16 bosons with linear forces in 2D

In the 2D continuum (ħ = 1), 16 bosons have H = Σ pᵢ²/2 + Σ rᵢⱼ, with 120 pairs. Bound the lowest energy E at zero total momentum.

Final and intermediate bounds are rounded outwards (lower ones down, upper ones up), with their coefficients rounded in the safe direction. Gaps come from the printed numbers.

1. Hall and Post's identity. At zero total momentum Σ pᵢ² = Σ (pᵢ − pⱼ)²/16, so H is 1/8 of a sum over pairs of h = −∇² + 8r.

2. A Coulomb envelope. Positive powers of r are convex in 1/r, so they lie above their tangents, and −∇² − g/r ≥ −g²/(2ℓ + 1)² at angular momentum ℓ.
Touching at r = 0.4, h ≥ −∇² + 6.4 − 1.28/r ≥ 6.4 − 1.28²/1 ≥ 4.761.
So E ≥ 15·4.761 ≥ 71.41.

3. Local energies. If φu > 0 and Q = r(h − ε)(φu)/φ ≥ 0, then h ≥ ε at that angular momentum, by Barta's inequality. The polynomial u is the series solution of Q = 0, cut off and rounded down.
ε = 6.0, φ = exp(−2.2r): Q = −ru″ − (1 − 4.4r)u′ + (2.2 − 10.84r + 8r²)u.
Then u = 1 + 2.2r gives Q ≥ 3.68r − 15.9r² + 17.6r³ ≥ 0, as 15.9² ≤ 4·3.68·17.6.
ε = 6.5, φ = exp(−3.3r): Q = −ru″ − (1 − 6.6r)u′ + (3.3 − 17.39r + 8r²)u.
Then u = 1 + 3.3r + 3.8r² gives Q ≥ 0.08r + 13.3r² − 39.7r³ + 30.4r⁴ ≥ 0, as 39.7² ≤ 4·13.3·30.4.
ε = 6.78, φ = exp(−3.9r): Q = −ru″ − (1 − 7.8r)u′ + (3.9 − 21.99r + 8r²)u.
Then u = 1 + 3.9r + 5.91r² + 4.16r³ gives Q ≥ 0.044r² + 14.80r³ − 44.20r⁴ + 33.28r⁵ ≥ 0, as 44.20² ≤ 4·14.80·33.28.
ε = 6.85, φ = exp(−4.4r): Q = −ru″ − (1 − 8.8r)u′ + (4.4 − 26.21r + 8r²)u.
Then u = 1 + 4.4r + 7.96r² + 7.53r³ + 3.65r⁴ gives Q ≥ 0.03r + 0.026r² + 0.0924r³ + 10.85r⁴ − 35.43r⁵ + 29.2r⁶ ≥ 0, as 35.43² ≤ 4·10.85·29.2.
The first polynomial gives E ≥ 15·6.0 = 90, and the last E ≥ 15·6.85 = 102.75.

4. A trial state. With all 16 in exp(−r²/2), the relative motion has the oscillator energy 15, half of it kinetic, and Σ⟨rᵢⱼ⟩ = 120·√(π/2) ≤ 150.40.

5. The upper bound. Stretching that state by t gives ⟨H⟩ ≤ 15/(2t²) + 150.4t. At t = 0.46, E ≤ 104.63.

Result: 102.75 ≤ E ≤ 104.63. Relative to the trial state's kinetic energy, (15/2)/0.46² ≈ 35.4, the gaps are 93.8% (Coulomb envelope), 41.3% (first polynomial) and 5.3% (last polynomial). The pair's numerical solution, which guided each ε, would give 104.23 (uncertified).